Diffusion coefficient of a generalized exclusion process with up to 3 particles a site

Each site of an infinite chain holds 0 to 3 particles. Strings of adjacent sites change at these rates:
10 ⇌ 01: 3 both ways
11 ⇌ 02: 1 both ways
12 ⇌ 03: 3 both ways
20 ⇌ 11: 1 both ways
21 ⇌ 12: 1 both ways
22 ⇌ 13: 4 both ways
30 ⇌ 21: 3 both ways
31 ⇌ 22: 4 both ways
32 ⇌ 23: 1 both ways
In equilibrium the sites are independent, and 0, 1, 2, 3 have probabilities 1/4, 1/4, 1/4, 1/4. Particles are conserved, so there is no gap: if nothing else is conserved, hydrodynamics predicts that a wave of small wave number k relaxes at the rate Dk². Bound the Green–Kubo coefficient D.

Bounds are rounded outwards (lower ones down, upper ones up). Percentages come from the printed bounds, and the one after “at least” is rounded down.

The density is 3/2, and the particle number's variance per site is χ = 5/4. By the Varadhan–Spohn formula, Dχ is the infimum of ΣPc(d + δG)². The sum is over the forward moves, of probability P, rate c and particle displacement d, and δG is the change in any weighted count G of local patterns. G = 0 gives Dχ ≤ (1/16)(3) + (1/16) + (1/16)(3) + (1/16) + (1/16) + (1/16)(4) + (1/16)(3) + (1/16)(4) + (1/16) = 21/16, so D ≤ 21/20.

Upper bounds. Let N count a pattern, with * for any site. Scaling one count optimally removes b²/A, where b = ΣPc·d·δG and A = ΣPc·δG². For G = N(13) − N(31), the flux Pc splits by (d, δG) as (1, −2): 1/128, (1, −1): 11/64, (1, 0): 173/256, (1, 1): 57/128, (1, 2): 3/256. The distinct gains from a pattern of up to 2 sites that contains no 0, alone or less its mirror image:
G | b | A | D ≤
N(12) | −5/64 | 77/128 | 1.042
N(13) | 9/64 | 75/128 | 1.023
N(23) | −3/32 | 41/128 | 1.029
N(12) − N(21) | −5/32 | 51/64 | 1.026
N(13) − N(31) | 9/32 | 89/128 | 0.9590
N(23) − N(32) | −3/16 | 77/128 | 1.004
Together, N(13) − N(31) and N(23) − N(32) have A = [[89,−48], [−48,77]]/128 and b = (9/32, −3/16). The weights −A⁻¹b = (−0.356, 0.0897) remove b·A⁻¹b, and give D ≤ 0.9565.

Lower bounds. Take other reversible rates a, of either sign, on the same moves, such that forward minus backward rates in a window equal h(window less its last site) − h(window less its first). Then ΣPa·δG = 0 for every G, and Cauchy–Schwarz gives Dχ ≥ (ΣPad)²/Σ(Pa²/c).
With each rule padded to 2 sites, take a = 7 for 10→01, 4 for 11→02, 12 for 12→03, 4 for 20→11, 9 for 21→12, 5 for 22→13, 12 for 30→21, 5 for 31→22, 8 for 32→23. Then h = 7[1] + 4[2] + 12[3], where brackets test a pattern. So Dχ ≥ (33/8)²/(1811/96), and D ≥ 0.7215.

Optimizing over all patterns, or all such rates, within a window:
sites | independent choices of a | D ≥ | D ≤ | seconds
2 | 3 | 0.7216 | 0.9557 | <0.01
3 | 3 | 0.7216 | 0.9455 | 0.1
4 | 24 | 0.9178 | 0.9438 | 2
5 | 78 | 0.9239 | – | 2

So 0.9239 ≤ D ≤ 0.9438, a width of 2.1% of the upper bound. The uncorrelated estimate G = 0 is too high by at least 11%. With the same rates at other densities (a on 4 sites, G on 3):
density | bound from G = 0 | D ≥ | D ≤
51/410 | 2.110 | 2.106 | 2.108
9/20 | 1.319 | 1.286 | 1.291
51/20 | 1.264 | 1.145 | 1.158
1179/410 | 1.258 | 1.222 | 1.224